Strictly correlated electrons in Rb⁴⁺ 1s² (2s,2p)⁸ (3s,3p)⁸ 3d¹⁰ (4s,4p)⁵

In the continuum and atomic units, Rb⁴⁺ is given a spherical model density ρ by Slater's rules, with ζ rounded to two decimals. Each shell's radial distribution is ∝ r²ⁿ exp(−2ζr): 1s² has n = 1, ζ = 37 − 0.3 = 36.7; (2s,2p)⁸ has n = 2, ζ = (37 − 7·0.35 − 2·0.85)/2 → 16.43; (3s,3p)⁸ has n = 3, ζ = (37 − 7·0.35 − 8·0.85 − 2)/3 → 8.58; 3d¹⁰ has n = 3, ζ = (37 − 9·0.35 − 18)/3 → 5.28; (4s,4p)⁵ has n = 3.7, ζ = (37 − 4·0.35 − 18·0.85 − 10)/3.7 → 2.78. Pairs at distance d repel with w = 1/d. V is the least mean repulsion of any plan, a joint distribution of the 33 positions with density ρ.

Bounds on V are rounded outwards (lower ones down, upper ones up), and percentages come from the printed numbers unless stated otherwise. Lieb and Oxford's integral is replaced by an upper bound, and each ⟨1/r⟩_k is rounded up.

Per electron, the shells have
shell | ⟨1/r⟩ | ⟨r⟩ | ⟨r²⟩ | mean 1/d with itself and later shells
1s | 36.7 | 0.0409 | 0.00223 | 22.94, 8.036, 2.860, 1.760, 0.7514
2sp | 8.21 | 0.152 | 0.0278 | 5.969, 2.802, 1.754, 0.7513
3sp | 2.86 | 0.408 | 0.190 | 2.215, 1.620, 0.7493
3d | 1.76 | 0.663 | 0.502 | 1.363, 0.7357
4sp | 0.751 | 1.51 | 2.55 | 0.5981
The Hartree energy is U = ½∬ρρ/d ≈ 2·22.94 + 16·8.036 + 16·2.860 + 20·1.760 + 10·0.7514 + 32·5.969 + 64·2.802 + 80·1.754 + 40·0.7513 + 32·2.215 + 80·1.620 + 40·0.7493 + 50·1.363 + 50·0.7357 + 12.5·0.5981 ≈ 1146.5. The unrounded terms give 1146.445, which is used below.

Lieb and Oxford's inequality gives V ≥ U − 1.68∫ρ^(4/3) ≥ U − 1.68·120.6 ≥ 943.

A simple plan puts electron k in the k-th concentric shell of unit charge, in a random direction. By Newton's theorem it sees the inner ones as central charges, so V ≤ Σ(k − 1)⟨1/r⟩_k ≤ 1·21.8 + 2·14.2 + 3·10.9 + 4·8.93 + 5·7.66 + 6·6.69 + 7·5.90 + 8·5.21 + 9·4.60 + 10·4.07 + 11·3.62 + 12·3.26 + 13·2.96 + 14·2.72 + 15·2.52 + 16·2.34 + 17·2.19 + 18·2.05 + 19·1.92 + 20·1.80 + 21·1.69 + 22·1.58 + 23·1.47 + 24·1.37 + 25·1.26 + 26·1.15 + 27·1.04 + 28·0.916 + 29·0.797 + 30·0.683 + 31·0.576 + 32·0.443 ≤ 1068.

Upper bounds. The mean number N(r) within r is 1, 2, … at r = 0.0350, 0.0592, 0.0826, 0.103, 0.122, 0.140, 0.160, 0.181, 0.205, 0.232, 0.261, 0.292, 0.323, 0.353, 0.383, 0.413, 0.443, 0.473, 0.505, 0.539, 0.575, 0.614, 0.658, 0.707, 0.764, 0.832, 0.916, 1.03, 1.17, 1.36, 1.59, 1.92. Cut ρ into 3300 thin shells of equal weight, deal them into 100 equally likely configurations, optimize each one's angles and rotate it at random. Placing electrons at N(r) = t, 1 + t, 2 + t, … for 0 < t < 1 gives V ≤ 980.30, the zigzag t, 2 − t, 2 + t, 4 − t, 4 + t, … gives 978.75, and annealing the deal gives 978.36 (42 s).

Lower bounds. Suppose w ≥ g = u(r) + u(r′) + Σ_{l≤L} K_l(r, r′) P_l(cos θ) at all radii and mutual angles θ, where each kernel K_l is positive semidefinite. Summed over all pairs and self-pairs, its term is a sum of squared multipole moments, which average at least those of ρ (zero for l > 0). So V ≥ 32∫ρu + ½∬ρρK₀ − ½Σ∫ρK_l(r, r). A semidefinite program finds g in 22 radial splines, and interval arithmetic checks it everywhere, lowering it slightly where needed. Gaps to the best plan are relative to U − V ≈ 168:
L | unknowns | V ≥ | gap | time | g at r = r′ = 0.43
0 | 253 | 754.35 | 133% | 10 s | 1.16
1 | 506 | 933.16 | 27% | 17 s | 1.64 + 0.73 cos θ
2 | 759 | 963.91 | 8.6% | 20 s | 1.79 + 0.96 cos θ + 0.33 P₂
3 | 1012 | 975.15 | 1.9% | 24 s | 1.90 + 1.16 cos θ + 0.57 P₂ + 0.21 P₃
4 | 1265 | 977.16 | 0.71% | 32 s | 1.94 + 1.24 cos θ + 0.67 P₂ + 0.29 P₃ + 0.08 P₄
6 | 1771 | 977.49 | 0.52% | 52 s | 1.96 + 1.28 cos θ + 0.73 P₂ + 0.35 P₃ + 0.13 P₄ + 0.03 P₅
8 | 2277 | 977.55 | 0.48% | 72 s | 1.96 + 1.28 cos θ + 0.74 P₂ + 0.35 P₃ + 0.13 P₄ + 0.03 P₅
Terms of g under 0.005 in size are left out.

So 977.55 ≤ V ≤ 978.36, and rounding outwards, −168.90 ≤ V − U ≤ −168.08. What follows is uncertified. In the best plan, multipole fluctuations account for 3% of the unrounded gap (l = 1), 5% (l = 2), 5% (l = 3), 4% (l = 4), 2% (l = 5) and 3% (l = 7). The rest is any other l, w − g on the plan's pairs, and discretization. The point-charge-plus-continuum model of V − U, −1.451∫ρ^(4/3) + 0.005317∫|∇ρ|²/ρ^(4/3) ≈ −174.77 + 6.53 = −168.24, lies inside that bracket.

The bound's derivative approximates the Kantorovich potential v = δV/δρ; a trap −v would balance the repulsion. The last three columns are averages over the best plan, for an electron at r and for the count within r:
r | N(r) | ρ | v − v(2.5) | r² × outward force | distance to nearest neighbour | count's variance
0.015 | 0.20 | 10604 | 123 | 0.05 | 0.070 | 0.2
0.026 | 0.61 | 4960 | 120 | 0.20 | 0.064 | 0.2
0.11 | 4.37 | 350 | 91.5 | 3.47 | 0.11 | 0.4
0.17 | 7.51 | 130 | 76.7 | 6.13 | 0.15 | 0.5
0.27 | 11.28 | 35 | 59.8 | 9.92 | 0.22 | 0.6
0.38 | 14.90 | 19 | 47.4 | 13.54 | 0.29 | 0.9
0.48 | 18.21 | 11 | 39.2 | 16.46 | 0.36 | 1.0
0.61 | 21.89 | 5.2 | 31.3 | 19.60 | 0.43 | 1.1
0.79 | 25.41 | 1.9 | 23.3 | 22.89 | 0.55 | 0.9
1.1 | 28.55 | 0.45 | 14.6 | 26.27 | 0.76 | 0.9
2.1 | 32.34 | 0.030 | 2.33 | 30.28 | 1.6 | 0.3
2.5 | 32.78 | 0.0082 | 0 | 30.72 | 2.0 | 0.2

How closely the rounded series for g follow w at r = r′ = 0.43 (rounded and not yet lowered, they can slightly exceed it):
θ | w | L = 1 | L = 2 | L = 4 | L = 8
15° | 8.91 | 2.35 | 3.01 | 4.03 | 4.25
30° | 4.49 | 2.27 | 2.83 | 3.53 | 3.64
45° | 3.04 | 2.16 | 2.55 | 2.90 | 2.92
60° | 2.33 | 2.01 | 2.23 | 2.33 | 2.32
75° | 1.91 | 1.83 | 1.91 | 1.90 | 1.90
90° | 1.64 | 1.64 | 1.63 | 1.64 | 1.64
105° | 1.47 | 1.45 | 1.41 | 1.46 | 1.46
120° | 1.34 | 1.28 | 1.27 | 1.34 | 1.34
150° | 1.20 | 1.01 | 1.16 | 1.19 | 1.21
180° | 1.16 | 0.91 | 1.16 | 1.16 | 1.17

Each program's dual is a relaxed pair distribution. In any plan 33 + 2⟨Σ_{i<j} P_l(cos θ)⟩ is a mean square, but these distributions need to keep it nonnegative only for l ≤ L:
l | L = 1 | L = 2 | L = 4 | L = 8 | plan
1 | 0.3 | 0.3 | 0.2 | 0.2 | 0.2
2 | −478 | 1.3 | 1.5 | 1.3 | 2.0
3 | 78 | −470 | 1.4 | 1.9 | 3.0
4 | 402 | 352 | 11 | 11 | 10
5 | −21 | 8 | −123 | 29 | 26
6 | −252 | 336 | 207 | 101 | 78